Weighted clusters for the spin-1/2 XXZ model on the bond-decorated body-centred cubic lattice, Δ = −0.5

Spins 1/2 sit on the infinite body-centred cubic lattice with an extra site on every bond. Its 3D cell has five sites (A, B1 to B4), and B1(0,0,−1) is B1 shifted by (0,0,−1) cells. Each cell's eight bonds are equivalent, with J = 1: A–B1, A–B1(0,0,−1), A–B2, A–B2(1,0,0), A–B3, A–B3(−1,−1,−1), A–B4, A–B4(0,1,0).
H = Σ J (SˣᵢSˣⱼ + SʸᵢSʸⱼ + Δ SᶻᵢSᶻⱼ) counts each bond once, with Δ = −0.5 and ħ = 1. Bound the ground-state energy per site, e.

Bounds are rounded outwards (lower ones down, upper ones up), and a tiny safety margin can shift even round values. Gaps and percentages come from the printed numbers.

Let t be the mean of ⟨SˣSˣ + SʸSʸ⟩ over the bonds and z that of ⟨SᶻSᶻ⟩ over the bonds. Then e = 1.6 t − 0.8 z. One bond splits by its total Sᶻ, with levels −0.375, 0.625, −0.125. Term by term, e ≥ −(8/5) × 0.375 = −0.6000.

Any state bounds e from above. These repeat a unit along the given cell vectors, perhaps with commuting or disjoint gates on top, so that interval arithmetic can evaluate them on the infinite lattice.
optimized unit | repeated by | e ≤
five unentangled spins | (1,0,0) (0,1,0) (0,0,1) | −0.4 + 10⁻⁶
five spins with 8 commuting gates exp(−iθSᶻSᶻ), one a bond, in local axes | (1,0,0) (0,1,0) (0,0,1) | −0.4064
one 15-site cluster | (1,1,−1) (1,0,1) (0,1,1) | −0.4042
one 10-site cluster joined by two 4-site gates | (1,1,0) (1,0,1) (0,1,1) | −0.4067

For Anderson's cluster bound, spread one cell's total couplings, 8 for t and −4 for z, over the matching terms in a cluster, to make an operator W. Averaged over its symmetry copies, ⟨W⟩ = 5e in the ground state, so e ≥ λ/5 for its lowest eigenvalue λ. The weights can be tuned, and other terms added with weights that cancel over equivalent places, since neither changes that average. These are six of 44 clusters tried with tuned weights, each the best trade-off of bound and simplicity in its size range, except V, picked as a weaker contrast:
I, A with four of its eight neighbours: A, B1(0,0,−1), B2, B3, B4
II, A with six of its eight neighbours: A, B2, B3, B4, B2(1,0,0), B4(0,1,0), B3(−1,−1,−1)
III, A with its eight neighbours: A, B1, B2, B3, B4, B1(0,0,−1), B2(1,0,0), B4(0,1,0), B3(−1,−1,−1)
IV, A with its eight neighbours and two further sites: A, B1(0,0,−1), B1, B2, B3, B4, B2(1,0,0), B4(0,1,0), B3(−1,−1,−1), A(0,0,1), A(0,0,−1)
V, a dodecagon: A, B2, A(−1,0,0), B1(−1,0,0), A(−1,0,1), B4(−1,0,1), A(−1,−1,1), B2(0,−1,1), A(0,−1,1), B1(0,−1,0), A(0,−1,0), B4
VI, A with its eight neighbours and four further sites: A, B1(0,0,−1), B1, B2, B3, B4, B2(1,0,0), B4(0,1,0), B3(−1,−1,−1), A(0,0,1), A(−1,0,0), A(0,−1,0), A(1,1,1)

The table has certified lower bounds on e, with the number of free weights in brackets. The gap is from a row's best bound to the best trial state's energy, relative to that energy's magnitude, 0.4067.
cluster | sites | bonds | equal weights | tuned weights | added pair terms | added four-site terms | gap | seconds
I | 5 | 4 | −0.4425 | none free | none free | none free | 8.8% | <0.1
II | 7 | 6 | −0.4298 | none free | none free | none free | 5.7% | 0.2
III | 9 | 8 | −0.4230 | none free | none free | none free | 4.0% | 0.4
IV | 11 | 10 | −0.4284 | −0.4203 (4) | −0.4202 (10) | −0.4202 (107) | 3.3% | 2
V | 12 | 12 | −0.4431 | none free | none free | none free | 9.0% | 1
VI | 13 | 12 | −0.4321 | −0.4186 (10) | −0.4185 (34) | not run | 2.9% | 4
On VI, tuned weights close 53% of the gap from −0.4321 and added pair terms 0.39%. The 11 sites of IV beat the 12 of V by 0.0229.

Number the sites of IV from 1 to 11. Each row's terms share its weight evenly.
for | terms | equal weight | mean in a ground state of that W | tuned weight
t | 1–2, 1–3 | 1.6 | −0.241 | 3
t | 1–4, 1–5, 1–6, 1–7, 1–8, 1–9 | 4.8 | −0.279 | 3.5
t | 2–11, 3–10 | 1.6 | −0.377 | 1.5
z | 1–2, 1–3 | −0.8 | −0.018 | −2
z | 1–4, 1–5, 1–6, 1–7, 1–8, 1–9 | −2.4 | −0.030 | −0.7
z | 2–11, 3–10 | −0.8 | −0.127 | −1.3
Equal weights let t be −0.377 on 2–11 but −0.241 on the equivalent 1–2. Tuning gives these two terms the weights 0.75 and 1.5, and both means become −0.277 in a mixture of the tuned W's lowest states. For total Sᶻ = 1/2, 3/2, 5/2, 7/2, 9/2, W's lowest levels are −2.1014, −2.0536, −1.9524, −1.7832, −1.5107, and no other sector goes below the least of them. With these rounded weights, interval Cholesky factorization proves W ≥ −2.1014, so e ≥ −0.4203.

The best lower bound is the table's entry for VI with added pair terms, whose certificate isn't printed. So −0.4185 ≤ e ≤ −0.4067, which is 0.0067 to 0.0185 below the unentangled state's −0.4. Quantum Monte Carlo on 1080 sites at temperature 1/40 gives an uncertified −0.4087 ± 0.0001, 83% of the way from the lower bound to the upper.
uncertified mean | optimum of cluster VI | best trial state | difference × coefficient in e
t | −0.2748 | −0.2622 | 0.0202
z | −0.0265 | −0.0159 | −0.0085
The last column adds up to 0.0117, which differs from cluster VI's gap of 0.0118 owing to rounding.

Retuning cluster IV, without added terms, at other values of Δ gives these bounds, beside its uncertified means:
Δ | e ≥ | t | z
−1.1 | −0.4401 | 0.00 | 0.25
−0.9 | −0.4038 | −0.27 | −0.02
−0.7 | −0.4117 | −0.28 | −0.03
−0.3 | −0.4295 | −0.28 | −0.03
−0.1 | −0.4391 | −0.28 | −0.03
0.3 | −0.4598 | −0.28 | −0.03
Used as a trial state at another Δ, the original ground state has energy e + (1.6 z)(Δ + 0.5), which can't be below that row's bound. Since e ≤ −0.4067, Δ = 0.3 gives z ≥ (−0.4598 + 0.4067)/1.28 ≥ −0.042 and Δ = −0.9 gives z ≤ (−0.4038 + 0.4067)/(−0.64) ≤ −0.004.